The Hartree–Fock weight in GeAs⁻, from energy moments

GeAs⁻ has a bond of 2.18 Å, with z pointing from Ge to As. Ĥ is the Coulomb Hamiltonian of 10 electrons (56 more are frozen) in 8 orbitals: 13σ² 14σ² 15σ² 7π⁴ of Hartree–Fock (RHF) in aug-cc-pVDZ, and the 3 virtual combinations closest to the STO-3G space. Its rounded integrals define a finite-basis problem, not the continuum one. Energies are in mEh, with totals counted from E(RHF) = −4309.548 Eh. The Fock levels are 13σ −569 (66% on As), 14σ −325 (59% on Ge), 15σ −123 (53% on Ge), 7π −96 (65% on As), 8π 319 (65% on Ge) and 16σ 567 (54% on Ge). Percentages are uncertified weights of orbitals on atoms and, below, of vectors in excitations i → a of the RHF determinant (only the largest are listed).

ψ is the lowest of 328 ¹A₁ states (in C₂v), with energy E₀. Bound w = |⟨Φ|ψ⟩|², for the RHF determinant Φ, from its Lanczos coefficients a_k (diagonal) and b_k, which encode its energy moments, and a sharp floor under the second level. Bounds are rounded outwards. Widths are taken from the printed bounds; other table entries, intermediate steps and diagnostics use unrounded values.

As exceptions, (V/D)², the share of the variance and the share of the slack come from the printed numbers.

The second ¹A₁ level (93% 7π → 8π), rounded down, is β = 125. A verified Cholesky factorization of Ĥ − β plus a rank-one term proves that only ψ lies below it (this step needs the whole matrix, and is not timed below). So w is Φ's whole weight below 125. These are the heaviest excitations in ψ, each with the norm V and mean energy D of its part of ĤΦ, and the first-order weight (V/D)² (all uncertified):
excitation | coupling V | energy D | (V/D)² | weight in ψ
7π² → 8π² | 148 | 657 | 0.051 | 0.043
15σ 7π → 8π 16σ | 135 | 876 | 0.024 | 0.013
14σ² → 8π² | 77 | 836 | 0.0085 | 0.0062
13σ 7π → 8π 16σ | 70 | 1210 | 0.0033 | 0.0033
15σ² → 16σ² | 63 | 918 | 0.0047 | 0.0024

Their V² make up 86% of the variance, b₁² = 252.67². With a₁ = 0, Cantelli's inequality gives w ≥ 125²/(125² + 252.67²) ≈ 0.196. Next, a₂ = 1067.05, so the Ritz values are 533.525 ∓ √(533.525² + 252.67²) = −56.81 and 1123.86. As E₀ is below the first, averaging (Ĥ − 1123.86)² in Φ gives w ≤ (252.67² + 1123.86²)/1180.67² ≈ 0.952 (Gauss). For the other side, the pivots of the Lanczos matrix minus β start from d₁ = −125, with d₂ = 1067.05 − 125 + 252.67²/125 = 1452.8. Closing the chain with a* = β + b₂²/d₂ = 125 + 503.96²/1452.8 = 299.8 makes β an eigenvalue, with the levels −113, 125 and 1354.9 (Gauss–Radau) and the lowest eigenvector (1, −0.4473, 0.5460). No spectrum with these moments has less weight below β (Chebyshev–Markov–Stieltjes), so w ≥ 1/(1 + 0.4473² + 0.5460²) ≈ 0.667.

Repeating this for 10 steps (1 ms to find a_k and b_k), the lowest levels also enclose E₀ (Lehmann, Ritz). The last column uses the uncertified w = 0.92073:
k | a_k | b_k | d_k | a* | E₀ ≥ | E₀ ≤ | w ≥ | w ≤ | width/(1 − w)
1 | 0 | 253 | −125 | −386 | −510.8 | 0 | 0.196 | 1 | 10
2 | 1067 | 504 | 1453 | 300 | −113.1 | −56.8 | 0.667 | 0.952 | 3.6
3 | 1738 | 781 | 1438 | 549 | −76.0 | −64.4 | 0.851 | 0.935 | 1.1
4 | 1993 | 1032 | 1444 | 862 | −69.8 | −66.1 | 0.897 | 0.929 | 0.40
5 | 2162 | 1062 | 1300 | 993 | −68.3 | −66.8 | 0.910 | 0.925 | 0.19
6 | 2194 | 843 | 1201 | 717 | −67.60 | −67.16 | 0.9173 | 0.9226 | 0.067
7 | 1610 | 758 | 893 | 769 | −67.43 | −67.27 | 0.9193 | 0.9215 | 0.028
8 | 1640 | 719 | 872 | 718 | −67.374 | −67.323 | 0.92017 | 0.92100 | 0.010
9 | 1774 | 862 | 1056 | 829 | −67.355 | −67.336 | 0.92049 | 0.92083 | 0.0043
10 | 2056 | 785 | 1227 | 627 | −67.3455 | −67.3402 | 0.92064 | 0.92076 | 0.0015

At k = 3, 83% of the slack is in the lower bound, whose spectrum puts 0.098 at 125. The true second level has no weight, and the heaviest excited levels have 0.011 at 471 (49% 7π² → 8π²), 0.0099 at 733 (31% 15σ² → 16σ²) and 0.012 at 926 (29% 15σ² → 16σ²), uncertified. Lowering β to 29 or −29 would leave w ≥ 0.693 or 0.275. Knowing E₀ = −67.34 would give Eckart's w ≥ 125/192.34 ≈ 0.649, and Gordon's w ≤ 1/(1 + (67.34/252.67)²) ≈ 0.934, and then [0.884, 0.926] at k = 2, [0.912, 0.923] at k = 3 and [0.9177, 0.9215] at k = 4.

Varying Ge–As, with new orbitals each time:
Ge–As | b₁ | a₂ | b₂ | β | w ≥ (Cantelli) | w at k = 2 | w later | heaviest excitation
1.90 Å | 239 | 1159 | 506 | 188 | 0.381 | [0.797, 0.963] | [0.9404, 0.9424] at k = 6 | 3.3% 7π² → 8π²
2.18 Å | 253 | 1067 | 504 | 125 | 0.196 | [0.667, 0.952] | [0.9193, 0.9215] at k = 7 | 4.3% 7π² → 8π²
2.60 Å | 269 | 947 | 517 | 49 | 0.032 | [0.386, 0.935] | [0.8735, 0.8779] at k = 8 | 5.8% 7π² → 8π²
2.90 Å | 274 | 882 | 533 | 6 | 0.0004 | [0.190, 0.925] | [0.8240, 0.8278] at k = 10 | 6.6% 7π² → 8π²
3.50 Å | 187 | 730 | 379 | −45 | none | [0, 0.946] | [0.4296, 0.4326] at k = 15 | 25% 15σ 7π → 8π 16σ

So w falls at each step from 1.90 Å to 3.50 Å.